A correlation in the hard-core lattice gas on the Shastry–Sutherland lattice

The infinite Shastry–Sutherland lattice has sites A, B, C and D in each cell (x,y). The bonds are A–B, A–B(−1,0), A–C, A–C(0,−1), A–D(−1,−1), B–C, B–D, B–D(0,−1), C–D, C–D(−1,0) and their translates, where a bare letter means cell 0. Each site holds n = 0 or 1 particles. The Boltzmann weight has a factor (1 − nᵢnⱼ) for each bond. Bound ⟨nᵢnⱼ⟩ on sites B and C(0,−1), averaged over the lattice's symmetries, in any periodic Gibbs state.

Bounds are rounded outwards (lower ones down, upper ones up), and the gaps between them come from the printed numbers.

Averaging over lattice symmetries keeps a state Gibbs. In a Gibbs state any finite set of free sites has Boltzmann probabilities given its boundary (the Dobrushin–Lanford–Ruelle equations), but the boundary's distribution is unknown. So any quantity's average lies between its least and greatest conditional mean, and terms that average to zero by symmetry may be added to it first. The tables give these conditional means, with one boundary state for each distinct row of means, and in each ⟨X⟩ is the wanted average. Boundary states that break an exclusion, or leave the free sites no allowed state, cannot occur and are left out.

Let site 0 = A be free, with the boundary 1 = B, 2 = B(−1,0), 3 = C, 4 = C(0,−1), 5 = D(−1,−1). Take X = (n₁n₄ + n₂n₃)/2, Y = n₀, V = (n₁ + n₃)/2 and W = n₅. By symmetry ⟨Y⟩ = ⟨V⟩ and ⟨V⟩ = ⟨W⟩.
boundary | odds 0:1 | X | Y | V | W | X + (2/5)(Y − V) − (1/5)(V − W)
00000 | 1:1 | 0 | 1/2 | 0 | 0 | 1/5
00001 | 1:0 | 0 | 0 | 0 | 1 | 1/5
00010 | 1:0 | 0 | 0 | 0 | 0 | 0
00100 | 1:0 | 0 | 0 | 1/2 | 0 | −0.300
00101 | 1:0 | 0 | 0 | 1/2 | 1 | −0.100
01100 | 1:0 | 1/2 | 0 | 1/2 | 0 | 1/5
X is least at 00000, 00001 and three other rows, so ⟨X⟩ ≥ 0. X + (2/5)(Y − V) − (1/5)(V − W) is greatest at 00000, 00001 and 01100, so ⟨X⟩ ≤ 1/5.

Let sites 0 = B(−1,0) and 1 = A be free, with the boundary 2 = A(−1,0), 3 = C(−1,0), 4 = D(−1,0), 5 = D(−1,−1), 6 = B, 7 = C, 8 = C(0,−1). Take X = n₀n₇, Y = n₁, V = n₇ and W = n₅. By symmetry ⟨Y⟩ = ⟨V⟩ and ⟨Y⟩ = ⟨W⟩.
boundary | odds 00:01:10 | X | Y | V | W | X + (3/8)(Y − V) − (1/8)(Y − W)
0000000 | 1:1:1 | 0 | 1/3 | 0 | 0 | 0.083
0000001 | 1:0:1 | 0 | 0 | 0 | 0 | 0
0000010 | 1:0:1 | 1/2 | 0 | 1 | 0 | 1/8
0001000 | 1:0:0 | 0 | 0 | 0 | 1 | 1/8
0001010 | 1:0:0 | 0 | 0 | 1 | 1 | −0.250
0010000 | 1:1:0 | 0 | 1/2 | 0 | 0 | 1/8
0100010 | 1:0:0 | 0 | 0 | 1 | 0 | −0.375
X is least at 0000000, 0000001 and four other rows, so ⟨X⟩ ≥ 0. X + (3/8)(Y − V) − (1/8)(Y − W) is greatest at 0000010, 0001000 and 0010000, so ⟨X⟩ ≤ 1/8.

Using every such identity gives a linear program for the boundary states' probabilities. Each row below adds one set of free sites, which replaces any that it contains. Gaps are relative to |⟨nᵢnⱼ⟩|, which is 0.0468 at the last row's midpoint.
region added | unknowns | ⟨nᵢnⱼ⟩ ≥ | ⟨nᵢnⱼ⟩ ≤ | gap | time
each single site | 9 | 0.000 | 0.200 | 427% | 0.01 s
D(−1,−1), A | 14 | 0.000 | 0.200 | 427% | <0.01 s
B(−1,0), A | 53 | 0.022 | 0.084 | 132% | 0.03 s
B(−1,0), A, C | 86 | 0.031 | 0.068 | 79% | 0.04 s
D(−1,−1), B(−1,0), A | 114 | 0.038 | 0.059 | 45% | 0.07 s
B(−1,0), D(−1,0), A, C | 66 | 0.038 | 0.059 | 45% | 0.03 s
B(−1,0), D(−1,0), A, C, A(0,1) | 144 | 0.041 | 0.054 | 28% | 0.07 s
B(−1,0), D(−1,0), A, C, A(0,1), B(0,1) | 270 | 0.0436 | 0.0511 | 16% | 0.2 s
B(−1,0), D(−1,0), A, C, D, A(0,1), B(0,1) | 180 | 0.0436 | 0.0510 | 16% | 0.07 s
B(−1,0), D(−1,0), A, B, C, D, A(0,1), B(0,1) | 198 | 0.0436 | 0.0500 | 14% | 0.1 s

In row 10, the range is [0.0000, 0.2001] from one region and its own symmetries alone, [0.0345, 0.0638] with identities between single sites and [0.0436, 0.0508] with those between pairs. The largest shifts, in total variation, that each neighbour alone can cause in a site's distribution sum to as much as 5×1/2 = 2.50, so Dobrushin's criterion does not apply. With an added weight w^(nᵢ) for each site, row 10 gives [0.0383, 0.0430] at w = 4/5, [0.0404, 0.0458] at w = 7/8, [0.0467, 0.0544] at w = 8/7 and [0.0487, 0.0574] at w = 5/4.